Two bosons in a quartic double well, in one dimension

Two bosons (ħ = m = 1) move in the continuum on the whole line, in the potential v(x) = 0.25x⁴ − 1.5x². They have the Rydberg-dressed repulsion w(r) = 1/[1 + (r/2)⁶]. E is the lowest level, and E′ the second level.

Bounds, including those on orbital energies, are rounded outwards (lower ones down, upper ones up). Tabulated gaps come from the printed numbers.

Cutting the line at ±4 with Neumann conditions can only lower E, and v ≥ 40.000 outside. With one or two particles out there, their repulsion dropped and the rest bounded as below, the energy is at least −1.170 + 40.000 = 38.830 or 2 × 40.000 = 80.000. So a lower bound for |x| < 4 holds on the whole line, up to 38.830.

Inside the cuts, orbitals 1 to 4 have energies of at least −1.170, −1.086, 0.374, 1.221. Dropping w gives E ≥ −2 × 1.170 = −2.340.

A preliminary trial state gives E ≤ −2.11. Bazley's inequality w ≥ P[P(w + c)⁻¹P]⁻¹P − c holds for any projection P and shift c > 0. If P keeps the orbital products with energy under the cutoff −2.11 + c, all others stay at or above −2.11, and a finite matrix gives the bound. For the orbitals (1,1) alone, ⟨w⟩ ≈ 0.591 would become 1/0.6820 − 1 ≈ 0.466 at c = 1. The cutoff −1.11 keeps (1,1), (1,2) and (2,2), where 1/(w + 1) ≈ [[0.682, 0, −0.185], [0, 0.508, 0], [−0.185, 0, 0.703]]. From unrounded entries and orbital energies, H becomes [[−1.7603, 0, 0.4153], [0, −1.2870, 0], [0.4153, 0, −1.6407]], which gives −2.121. The final trial state's main configurations in the first eight orbitals have these uncertified weights.
orbitals | energy | in that matrix's lowest state | in the final trial state
(1,1) | −2 × 1.170 = −2.340 | 0.5713 | 0.5674
(2,2) | −2 × 1.086 = −2.172 | 0.4287 | 0.4220
(1,3) | −1.170 + 0.374 = −0.796 | left out | 0.0095
(2,4) | −1.086 + 1.221 = 0.135 | left out | 0.0010
all others | – | under 0.0005 | 0.0001

Rayleigh–Ritz with walls at ±4 gives upper bounds, and gaps are relative to w's effect, 0.228.
c | cutoff | Neumann states | lower | upper | gap | time
1 | −1.11 | 3 | −2.121 | −2.090 | 14% | 20 ms
3 | 0.89 | 8 | −2.1125 | −2.1111 | 0.61% | 20 ms
10 | 7.89 | 27 | −2.111962 | −2.111931 | 0.014% | 20 ms
30 | 27.89 | 106 | −2.1119559 | −2.1119541 | 0.00079% | 30 ms
So −2.1119559 ≤ E ≤ −2.1119541. Even without w, the enclosures of the orbital energies would leave a gap of 1.5×10⁻⁶. The trial state has ⟨w⟩ ≈ 0.139 and largest natural occupations 1.154, 0.846, under 0.001, under 0.001.

The same method encloses the other states.
state | bound without w (inside the cuts) | main orbitals and weight | lower | upper | minus E
second level | −2.256 | (1,2), over 99% | −1.286198 | −1.286178 | [0.8257561, 0.8257779]
third level | −2.172 | (2,2), 56% | −1.279874 | −1.279863 | [0.8320801, 0.8320929]

Other repulsions give:
w | E | E′ − E
0.1/[1 + (r/2)⁶] | [−2.28959, −2.28958] | [0.13170, 0.13172]
0.25/[1 + (r/2)⁶] | [−2.24157, −2.24155] | [0.22961, 0.22964]
0.5/[1 + (r/2)⁶] | [−2.18929, −2.18928] | [0.42009, 0.42012]
1.5/[1 + (r/2)⁶] | [−2.04731, −2.04729] | [1.23772, 1.23776]